A two-dimensional donor in a 60° sector: Temple and Lehmann bounds

In effective atomic units, H = −½∇² − 1/r acts in the 2D continuum region r < 5, 0 < φ < π/3, with ψ = 0 at r = 5 and ψ = 0 on the flat part of the boundary. Enclose E, the lowest level with the angular factor sin 3φ. Levels are counted within that sector.

Bounds, including intermediate ones, are rounded outwards (lower ones down, upper ones up). Gaps and percentages come from the printed numbers.

If E < ρ ≤ E₂, the second level, then (H − E)(H − ρ) ≥ 0. That gives Temple's E ≥ ⟨H⟩ − variance/(ρ − ⟨H⟩) whenever ⟨H⟩ < ρ. Removing the wall at r = 5 lowers every level, to the Coulomb level n = 3 + 3/2 = 9/2, so E₂ ≥ −1²/(2·4.5²) ≥ −0.02470. A share 0.15 of the kinetic energy holds −1/r above its level n = 7/2, −(2/49)/0.15. The other 0.85 sees the empty cavity, whose second level exceeds 1.905, so E₂ ≥ 0.85·1.905 − (2/49)/0.15 ≥ 1.347. The tangent 1/r ≤ (11/8)/r² + 2/11 turns the empty cavity's Bessel order 3 into 5/2. That function's second positive zero exceeds 9.095, so E₂ ≥ 9.095²/50 − 2/11 ≥ 1.472. Rounding down, take ρ = 1.4.

The angular factor is an eigenfunction of the angular Laplacian with eigenvalue −9. Put r = 5x and write the radial function as r³ f(x). On 0 < x < 1,
  Hf = [−x f″ − 7f′ − 10f]/(50x).
The measure is x⁷ dx, and f needs f(1) = 0. The first three basis functions are
  f₁ = 1 − x,  Hf₁ = −(3/50)/x + 1/5
  f₂ = x − x²,  Hf₂ = −(7/50)/x + 3/25 + (1/5)x
  f₃ = x² − x³,  Hf₃ = −8/25 + (17/50)x + (1/5)x²
i, j | ⟨fᵢ, fⱼ⟩ | ⟨fᵢ, Hfⱼ⟩ | ⟨Hfᵢ, Hfⱼ⟩
1, 1 | 1/360 | 43/25200 | 19/8750
1, 2 | 1/495 | 1/720 | 1459/630000
2, 2 | 1/660 | 239/198000 | 13/5000
1, 3 | 1/660 | 19/16500 | 3043/1260000
2, 3 | 1/858 | 13/12375 | 5539/1980000
3, 3 | 1/1092 | 37/39000 | 7621/2475000

Alone, f₁ has ⟨H⟩ = 43/70 ≈ 0.614 and variance 0.4044. Subtracting 0.4044/0.786 ≈ 0.515 gives E ≥ 0.099.
The 2×2 secular equation 3500ε² − 8965ε + 3586 = 0 has roots 0.49608 and 2.0654 (rounded up), so E ≤ 0.49608. Lehmann's vector, which maximizes the Temple bound, is near
  f = 5f₁ − 4f₂ = 5 − 9x + 4x²,
  Hf = (13/50)/x + 13/25 − (4/5)x,
with ⟨H⟩ = 8893/17850 ≈ 0.498207 and variance 0.004204. Subtracting 0.004204/0.9018 ≈ 0.004662 gives E ≥ 0.49354.
The 3×3 secular equation ε³ − 6.50143ε² + 9.79370ε − 3.37674 ≈ 0 has roots 0.49515, 1.5202 and 4.4861 (rounded up), so E ≤ 0.49515. Lehmann's vector is near
  f = 15f₁ − 19f₂ + 6f₃ = 15 − 34x + 25x² − 6x³,
  Hf = (44/25)/x − 6/5 − (44/25)x + (6/5)x²,
with ⟨H⟩ = 269602/544275 ≈ 0.4953415 and variance 6.827e-4. Subtracting 6.827e-4/0.9047 ≈ 0.0007546 gives E ≥ 0.494586.

More polynomials close the gap, which is given relative to Δ = E₂ − E ≈ 1.02:
functions | Ritz upper | Temple with Ritz's vector | Lehmann lower | gap/Δ | seconds
1 | 0.62 | 0.09 | 0.09 | 0.52 | 0.001
2 | 0.4961 | 0.4835 | 0.4936 | 0.0025 | 0.003
3 | 0.49515 | 0.49387 | 0.49462 | 5.2e-4 | 0.003
4 | 0.495012 | 0.494923 | 0.494985 | 2.6e-5 | 0.003
6 | 0.495008221 | 0.495008128 | 0.495008187 | 3.3e-8 | 0.006

The lower bound that each floor gives, with three functions (the last is min Hψ/ψ for a polynomial with one node):
floor | ρ | Lehmann
free atom | −0.0247 | no bound
shared kinetic energy | 1.347 | 0.494582
inverse-square tangent | 1.472 | 0.494684
local energy | 1.51 | 0.494724
At ρ = 1.4, raising the lower bound from 0.49462 to 0.495008187 closes 73% of the 3-function gap.

The sector's lowest level of H + g/r is concave in g, with slope ⟨1/r⟩. Local-energy bounds put it above 0.52747 at g = 0.1, above 0.46240 at g = −0.1 and below 0.49501 at g = 0. The two chords give 0.3246 ≤ ⟨1/r⟩ ≤ 0.3261.